H, 7.5 bohr off the centre of a cavity of radius 10, m = 1: a lower bound from the local energy, built term by term

An electron moves at distance a from a nucleus A of charge 1, fixed on the z axis at z = −3.75. Its distance from the point B on that axis at z = 3.75 is b, and a hard wall confines it to b ≤ 10. E is the lowest level with angular momentum 1 about the z axis. In atomic units
  H = −∇²/2 + V, with V = −1/a.
A large variational calculation gives E ≈ −0.059450 (computed). The task is to prove a lower bound without a basis set.

The configurations are |a − b| ≤ 7.5 ≤ a + b with b ≤ 10. Let c = (a² + b² − 56.25)/(2ab), the cosine of the angle between the directions to A and B. The lowest state is unique and has no nodes beyond those that its symmetry forces, so it is χ times a function of a and b, where χ = x + iy. As ∇²χ = 0, ∇²(χf) = χΔf, where Δf = ∇²f + 2∇χ·∇f/χ. Then
  |∇a|² = 1, |∇b|² = 1, ∇a·∇b = c, Δa = 4/a, Δb = 4/b.

The local energy of φ = χ exp(−S) is
  W = Hφ/φ = V + ΔS/2 − |∇S|²/2.
For any state ψ of this form, integration by parts gives ⟨ψ|H − W|ψ⟩ = ∫|∇ψ − ψ∇φ/φ|²/2 ≥ 0, so E ≥ inf W (Barta's inequality). Here S must be finite inside the region. It may have cusps, but no kink across a surface, which would add a delta function to W. W is concave in the coefficients of S, so optimizing them is a convex problem with one constraint for each configuration, and only a few constraints are active. Adding a multiple of f to S changes W at the rate Δf/2 − ∇S·∇f. It can raise the best bound by at most its coefficient times the sum of these rates, weighted by the active constraints' Lagrange multipliers. Limits are for ε → 0⁺. Where W diverges, the constraint is that its leading coefficient is not negative, and the rates are those of that coefficient. The rates use the printed coefficients. Multipliers and optimized values are only computed. The multipliers add up to 1, apart from those where W diverges, and negligible ones are left out. “Proved” means that W ≥ the bound, with its denominators cleared, was verified rigorously for all configurations by Bernstein subdivision. Proved bounds are rounded down, and the gaps and their percentages come from the bounds and E as printed.

Start with S = αa + β ln(100 − b²), for which
  W = (2α − 1)/a − α²/2 − 5β/(100 − b²) + 2αβbc/(100 − b²) − 2(β² + β)b²/(100 − b²)².
With β = 0 and α = 0.5, E ≥ −0.125 is proved, which leaves a gap of 0.066 to the computed E.
W is then constant, so every configuration is active.

Each new term comes from a scan of simple ones, with constants sized from the variational wave function. Every candidate in turn is added, with all the coefficients roughly optimized, and one is picked by how much of the gap it closes, with a penalty for a long Δf. The other candidates shown are sampled afterwards, favouring those that gain, but leaving out any that beat it or nearly tie. Pairs of the candidates shown are tried too, though some may be skipped. A pair is kept only if it looks clearly better than those tried that include the term picked and have no tiny coefficient. The search also tries dropping a term that it added earlier, or changing any constant in it. These tries are reported only when they are adopted.

Round 1. About 45 candidates are tried for a term γf, including these:
  f = a², Δf = 10.
  f = ln(400 + a² − b²), Δf = −225/(400 + a² − b²)².
  f = ab, Δf = 4a/b + 4b/a + 2c. It makes εW → 15γ at a = 7.5 + ε, b = ε, so γ ≥ 0.
  f = a(a² − b²), Δf = 8a − 4b²/a − 4bc.
  f = b³, Δf = 18b.
  f = b, Δf = 4/b. It makes εW → 2γ at a = 7.5 + ε, b = ε, so γ ≥ 0.
With all the coefficients optimized again:
  f | best γ | bound
  a² | −0.010 | −0.100
  ln(400 + a² − b²) | −1.1 | −0.120
  ab | no gain (meaning under about 1% of what is left to gain)
  a(a² − b²) | −0.00092 | −0.092
  b³ | no gain
  b | no gain
Keep a(a² − b²), so that S = αa + β ln(100 − b²) + γa(a² − b²).
With γ = −0.0009, β = −0.4 and α = 0.48, E ≥ −0.093 is proved, which leaves a gap of 0.034.
At the optimum, the active constraints are:
  (1) a = 5.5, b = 7.74 (on the side of A): multiplier 0.79
  (2) a = 1.33, b = 8.83 (on the axis, on the side of A): multiplier 0.21
Constraint (2) lies on a = b − 7.5, where
  W = γ(2b − 15) − 2γb − 5β/(100 − b²) − 2βb²/(100 − b²)² + 2(2α − 1)/(2b − 15) − 15γ(4b − 15)/(2b − 15) − (α − 3.75γ(4b − 15) + 0.5γ(2b − 15)² − γb(2b − 15) − 2βb/(100 − b²))²/2.

Round 2. About 40 candidates are tried for a term δf, including these:
  f = ab⁴, Δf = 28ab² + 4b⁴/a + 8b³c.
  f = b⁴/(5 + a), Δf = 28b²/(5 + a) − 4b⁴/(a(5 + a)²) − 8b³c/(5 + a)² + 2b⁴/(5 + a)³.
  f = b², Δf = 10.
  f = ln(120 − b²), Δf = −10/(120 − b²) − 4b²/(120 − b²)².
  f = ln(200 + a² − b²), Δf = −225/(200 + a² − b²)².
With all the coefficients optimized again:
  f | rates at (1), (2) | weighted sum | best δ | bound
  ab⁴ | 510, 4700 | 1400 | 0.0000048 | −0.086
  b⁴/(5 + a) | 9.5, −350 | −66 | −0.00052 | −0.072
  b² | −1.4, −11 | −3.4 | −0.0032 | −0.084
  ln(120 − b²) | −0.010, 0.17 | 0.028 | 0.75 | −0.080
  ln(200 + a² − b²) | −0.0017, 0.10 | 0.020 | 0.85 | −0.081
Keep b⁴/(5 + a), so that S = αa + β ln(100 − b²) + γa(a² − b²) + δb⁴/(5 + a).
With δ = −0.0005, γ = −0.0005, β = −0.92 and α = 0.44, E ≥ −0.0725 is proved, which leaves a gap of 0.013.
At the optimum, the active constraints are:
  (1) a = 6.5, b = 6.9 (on the side of A): multiplier 0.79
  (2) a = 1.35, b = 6.15 (between A and B): multiplier 0.15
  (3) a = 1.77, b = 9.27 (on the axis, on the side of A): multiplier 0.06

Round 3. About 40 candidates are tried for a term ηf, including these:
  f = b⁶, Δf = 54b⁴.
  f = ln(100 + a²), Δf = 10/(100 + a²) − 4a²/(100 + a²)².
  f = ln(100 + a² − b²), Δf = −225/(100 + a² − b²)².
  f = ln(30 + a²), Δf = 10/(30 + a²) − 4a²/(30 + a²)².
With all the coefficients optimized again:
  f | rates at (1), (2), (3) | weighted sum | best η | bound
  b⁶ | 25200, 57500, −438000 | 2300 | 0.00000010 | −0.0718
  ln(100 + a²) | −0.014, 0.039, −0.0054 | −0.0055 | −0.17 | −0.0713
  ln(100 + a² − b²) | −0.025, −0.11, 0.97 | 0.022 | 0.094 | −0.0706
  ln(30 + a²) | −0.036, 0.12, −0.021 | −0.012 | −0.071 | −0.0714
Keep ln(100 + a² − b²), so that S = αa + β ln(100 − b²) + γa(a² − b²) + δb⁴/(5 + a) + η ln(100 + a² − b²).
With η = 0.1, δ = −0.0004, γ = −0.0006, β = −0.969 and α = 0.43, E ≥ −0.071 is proved, which leaves a gap of 0.012.
At the optimum, the active constraints are:
  (1) a = 7.3, b = 7.5 (on the side of A): multiplier 0.79
  (2) a = 1.2, b = 6.3 (between A and B): multiplier 0.18
  (3) a = 1.73, b = 9.23 (on the axis, on the side of A): multiplier 0.03

Round 4. About 40 candidates are tried for a term ζf, including these:
  f = ln(130 + a² − b²), Δf = −225/(130 + a² − b²)².
  f = a⁴, Δf = 28a².
  f = ln(300 − b²), Δf = −10/(300 − b²) − 4b²/(300 − b²)².
  f = a/(50 + b²), Δf = 4/(a(50 + b²)) − 10a/(50 + b²)² − 4bc/(50 + b²)² + 8ab²/(50 + b²)³.
  f = (a² − b²)², Δf = 450.
With all the coefficients optimized again:
  f | rates at (1), (2), (3) | weighted sum | best ζ | bound
  ln(130 + a² − b²) | −0.0091, −0.070, 0.42 | −0.0072 | −0.65 | −0.0686
  a⁴ | −110, 18, 11 | −83 | −0.0000080 | −0.0704
  ln(300 − b²) | 0.0095, −0.037, 0.10 | 0.0038 | 0.52 | −0.0692
  a/(50 + b²) | −0.000090, 0.015, −0.0011 | 0.0026 | 1.6 | −0.0678
  (a² − b²)² | 230, 620, −3500 | 190 | 0.000037 | −0.0655
Keep (a² − b²)², so that S = αa + β ln(100 − b²) + γa(a² − b²) + δb⁴/(5 + a) + η ln(100 + a² − b²) + ζ(a² − b²)².
With ζ = 0.000037, η = 0.26, δ = −0.00045, γ = −0.00083, β = −1 and α = 0.424, E ≥ −0.0658 is proved, which leaves a gap of 0.0064.
At the optimum, the active constraints are:
  (1) a = 5.99, b = 7.68 (on the side of A): multiplier 0.72
  (2) a = 1.4, b = 6.1 (between A and B): multiplier 0.17
  (3) a = 12.5, b = 5 (on the axis, on the side of B): multiplier 0.08
  (4) a = 1.54, b = 9.04 (on the axis, on the side of A): multiplier 0.03
  (5) a = 2.5, b = 10 − ε (at the wall, on the axis, on the side of A): ε²W → −β²/2 − β/2, multiplier 0.019

Round 5. About 40 candidates are tried for a term κf, including these:
  f = b⁴, Δf = 28b².
  f = b⁴/(2 + a), Δf = 28b²/(2 + a) − 4b⁴/(a(2 + a)²) − 8b³c/(2 + a)² + 2b⁴/(2 + a)³.
  f = a⁴.
  f = a²/(5 + a), Δf = 10/(5 + a) − 8a/(5 + a)² + 2a²/(5 + a)³.
  f = a³, Δf = 18a.
  f = ab⁴.
One more from the sample is left out, because its weighted sum of rates is unreliable.
With all the coefficients optimized again:
  f | rates at (1), (2), (3), (4), (5) | weighted sum | best κ | bound
  b⁴ | −127, 831, 128, −2590, 0 | −18 | −0.0000045 | −0.0655
  b⁴/(2 + a) | −8.4, 230, 7.5, −840, 0 | 8.5 | 0.000045 | −0.0654
  a⁴ | 18, 24, −1300, 15, 0 | −87 | −0.0000060 | −0.0653
  a²/(5 + a) | −0.16, 0.52, −0.26, 0.10, 0 | −0.045 | −0.064 | −0.0641
  a³ | −6.8, 11, −95, 4.9, 0 | −10 | −0.00012 | −0.0649
  ab⁴ | −800, 1800, 1900, −810, 0 | −140 | no gain
Keep a²/(5 + a), so that S = αa + β ln(100 − b²) + γa(a² − b²) + δb⁴/(5 + a) + η ln(100 + a² − b²) + ζ(a² − b²)² + κa²/(5 + a).
With κ = −0.06, ζ = 0.000036, η = 0.4, δ = −0.00028, γ = −0.0008, β = −1 and α = 0.454, E ≥ −0.0642 is proved, which leaves a gap of 0.0048.

So far, S = 0.454a − ln(100 − b²) − 0.0008a(a² − b²) − 0.00028b⁴/(5 + a) + 0.4 ln(100 + a² − b²) + 0.000036(a² − b²)² − 0.06a²/(5 + a)
gives E ≥ −0.0642. The gap is 7.2% of the first one. Optimized, all the terms give −0.0641, and leaving out one that was added earlier would give:
  without a(a² − b²): −0.0738
  without b⁴/(5 + a): −0.0709
  without ln(100 + a² − b²): −0.0710
  without (a² − b²)²: −0.0679

The search went further. Those steps are left out, as each gained little or was not proved, but they did lead to a better bound. The best one proved is E ≥ −0.0638, which leaves a gap of 0.0044, and comes from
  S = 0.468a − 0.997 ln(100 − b²) − 0.00069a(a² − b²) − 0.000134b⁴/(5 + a) + 0.37 ln(100 + a² − b²) + 0.00003(a² − b²)² − 0.08a²/(5 + a) − 0.00007b⁴/(2 + a).